Ground-state phase diagram of the hard-core lattice gas on the honeycomb lattice

The infinite honeycomb lattice consists of the integer points (x, y) with x − y not divisible by 3, with metric R² = x² + xy + y². Each site has an occupation n = 0 or 1, and H = Σ V nᵢnⱼ − Σ μ nᵢ, counting each pair once, with couplings labelled by symmetry class. No two particles may form a pair of class 1, 2 or 3.

class | R² | example | pairs per site
1 | 1 | (1,0) to (0,1) | 3/2
2 | 3 | (2,0) to (0,1) | 3
3 | 4 | (−1,0) to (1,0) | 3/2
4 | 7 | (−2,0) to (0,1) | 3
6 | 12 | (−2,0) to (0,2) | 3

Bound the ground-state energy per site, E₀, for all real V₄, V₆ and μ.

With spatial averages θ = ⟨n⟩ and P = ⟨nᵢnⱼ⟩, the energy per site is E = −μθ + 3V₄P₄ + 3V₆P₆. An inequality that holds in every state of a small cluster can be averaged over all the cluster's symmetry images. That makes it a linear constraint on these moments in any configuration, periodic or not. Below, a, b, c, … are the values on a cluster's sites, in order, and brackets give the classes of their pairs.

On the triangle a (1,0), b (3,1), c (0,2) [ac excluded; ab, bc in class 4], the integer N = a−b+c has ⟨N⟩ = θ and ⟨N²⟩ = 3θ − 4P₄, so N(N−1) ≥ 0 gives L₁ = θ − 2P₄ ≥ 0.
On the triangle a (0,−2), b (1,0), c (2,0) [bc excluded; ab in 4; ac in 6], (b+c−a)(b+c−a−1) ≥ 0 gives L₂ = θ − P₄ − P₆ ≥ 0.
On a (−2,0), b (0,1), c (2,1), d (0,2) [bc, bd, cd excluded; ab in 4; ad in 6; ac in a further class 10, with R² = 21], N = b+c+d−a has ⟨N⟩ = 2θ and ⟨N²⟩ = 4θ − 2P₄ − 2P₆ − 2P₁₀, so N(N−1) ≥ 0 gives θ − P₄ − P₆ − P₁₀ ≥ 0. On the centred triangle a (4,0), b (−1,1), c (1,2), d (0,5) [ac, bc, cd in 4; ab, ad, bd in 10], N = a+b−c+d has ⟨N⟩ = 2θ and ⟨N²⟩ = 4θ − 6P₄ + 6P₁₀, so N(N−1) ≥ 0 gives θ − 3P₄ + 3P₁₀ ≥ 0. Adding these two with weights 3 and 1 cancels P₁₀ and leaves L₃ = 4θ − 6P₄ − 3P₆ ≥ 0.
On the regular hexagon a (1,0), b (2,0), c (0,1), d (2,1), e (0,2), f (1,2) [all pairs excluded], only one particle fits, so L₄ = 1 − 6θ ≥ 0.
On a (0,−1), b (1,−1), c (−1,0), d (1,0), e (2,0), f (−1,1), g (0,1), k (−2,2), l (0,2), add these lines, whose means follow the arrows:
  e + k − 2(a + b + c + d + f + g + l) → −12θ
  2(bl + cl) + ae + ak − (dk + ef) → 4P₄
  −4ek → −4P₆
  2al − (bk + ce) → 0, in a further class 5, with R² = 9
Over 21 allowed states the least sum is −2, so L₅ = 1 − 6θ + 2P₄ − 2P₆ ≥ 0.
On a (3,−2), b (1,−1), c (−1,0), d (1,0), e (2,0), f (0,1), g (2,1), k (0,2), l (1,2), add:
  2b − (a + c + d + e + f + l) → −4θ
  −3(bg + bk) → −6P₄
  ac + al + cl → 3P₆
  af + ce − 2bl → 0, in class 5
Over 25 allowed states the least sum is −1, so L₆ = 1 − 4θ − 6P₄ + 3P₆ ≥ 0.
On a (2,−3), b (0,−2), c (2,−2), d (3,−2), e (0,−1), f (1,−1), g (3,−1), k (4,−1), l (−1,0), m (1,0), o (2,0), p (−1,1), r (0,1), s (2,1), t (3,1), u (−2,2), v (0,2), w (1,2), β (−1,3), add:
  a + b + k + t + u + β − 2(d + l + m + w) − 3(c + e + g + p + s + v) − 4(f + o + r) → −32θ
  cl + cr + de + ds + eo + fs + fv + gr + gw + lv + op + pw − (ag + am + bm + bp + ck + eu + km + mt + mu + mβ + sβ + tv) → 0, in class 4
  −4(ak + bu + tβ) → −12P₆
  cp + cs + eg + ev + gv + ps − (ao + br + fk + fu + oβ + rt) → 0, in class 5
Over 336 allowed states the least sum is −6, so L₇ = 3 − 16θ − 6P₆ ≥ 0.
On a cluster of 24 sites, optimized weights (not listed), checked on all 1,237 allowed states, give L₈ = 5 − 30θ + 6P₄ − 8P₆ ≥ 0.

These, with the obvious P₄ ≥ 0 and P₆ ≥ 0, enclose a polytope with 8 vertices. As E is linear, its least value at a vertex bounds E₀ from below.

vertex | k with Lₖ = 0 | θ | P₄ | P₆ | E
I | 1, 2, 3 | 0 | 0 | 0 | 0
II | 4, 5, 8 | 1/6 | 0 | 0 | −μ/6
III | 2, 5 | 1/8 | 0 | 1/8 | (3V₆ − μ)/8
IV | 1, 3, 4, 6, 7 | 1/6 | 1/12 | 1/18 | (3V₄ + 2V₆ − 2μ)/12
V | 4, 6 | 1/6 | 1/18 | 0 | (V₄ − μ)/6
VI | 1, 6 | 1/7 | 1/14 | 0 | (3V₄ − 2μ)/14
VII | 4, 7, 8 | 1/6 | 2/27 | 1/18 | (4V₄ + 3V₆ − 3μ)/18
VIII | 2, 3, 5, 7, 8 | 3/20 | 1/20 | 1/10 | (3V₄ + 6V₆ − 3μ)/20

Periodic structures realize these:
I: the empty lattice.
II: particles only at (0,1), with periods (3,0), (0,3) (6-site √3×√3 cell).
III: particles only at (0,1), with periods (2,2), (−2,4) (8-site 2×2 cell).
IV: particles only where 4x − y ≡ 1, 8 mod 18 (12-site cell).
V: particles only at (0,1), (1,3), with periods (3,−3), (3,3) (12-site cell).
VI: particles only where x − 2y ≡ 0 mod 7 (14-site √7×√7 cell).

No structure was found for VII or VIII, so the bounds do not meet everywhere. At μ = 0, V₄ = −1, V₆ = −1, for example, VIII and IV give −9/20 ≤ E₀ ≤ −5/12, a gap of 8.0% of the range of the realized vertices' energies, −5/12 to 0. A structure found away from the vertices narrows this gap. A realized vertex is a ground state wherever no adjacent vertex (in brackets) is lower:
I: μ ≤ 0 (II), 3V₆ ≥ μ (III), 3V₄ + 2V₆ ≥ 2μ (IV), 3V₄ ≥ 2μ (VI), V₄ + 2V₆ ≥ μ (VIII).
II: μ ≥ 0 (I), 9V₆ + μ ≥ 0 (III), V₄ ≥ 0 (V), 4V₄ + 3V₆ ≥ 0 (VII), 9V₄ + 18V₆ + μ ≥ 0 (VIII).
III: μ ≥ 3V₆ (I), 9V₆ + μ ≤ 0 (II), 6V₄ ≥ 3V₆ + μ (VIII).
IV: 2μ ≥ 3V₄ + 2V₆ (I), V₄ + 2V₆ ≤ 0 (V), 2μ ≥ 3V₄ + 14V₆ (VI), V₄ ≤ 0 (VII), 8V₆ + μ ≥ 6V₄ (VIII).
V: V₄ ≤ 0 (II), V₄ + 2V₆ ≥ 0 (IV), 2V₄ + μ ≥ 0 (VI).
VI: 2μ ≥ 3V₄ (I), 3V₄ + 14V₆ ≥ 2μ (IV), 2V₄ + μ ≤ 0 (V).

The last table starts from the box in which each moment has its own range, and admits the Lₖ by cluster size. It counts the region's vertices and those that a structure realizes. The searches whose results were kept took 0.6 s, with candidate clusters and inequalities already listed.

inequalities | vertices | realized | relative volume
none | 8 | 1 | 2210
up to 3 sites | 5 | 1 | 277
up to 4 sites | 6 | 1 | 266
up to 6 sites | 6 | 3 | 1.23
up to 9 sites | 8 | 6 | 1.009
up to 19 sites | 8 | 6 | 1.006
up to 24 sites | 8 | 6 | 1.00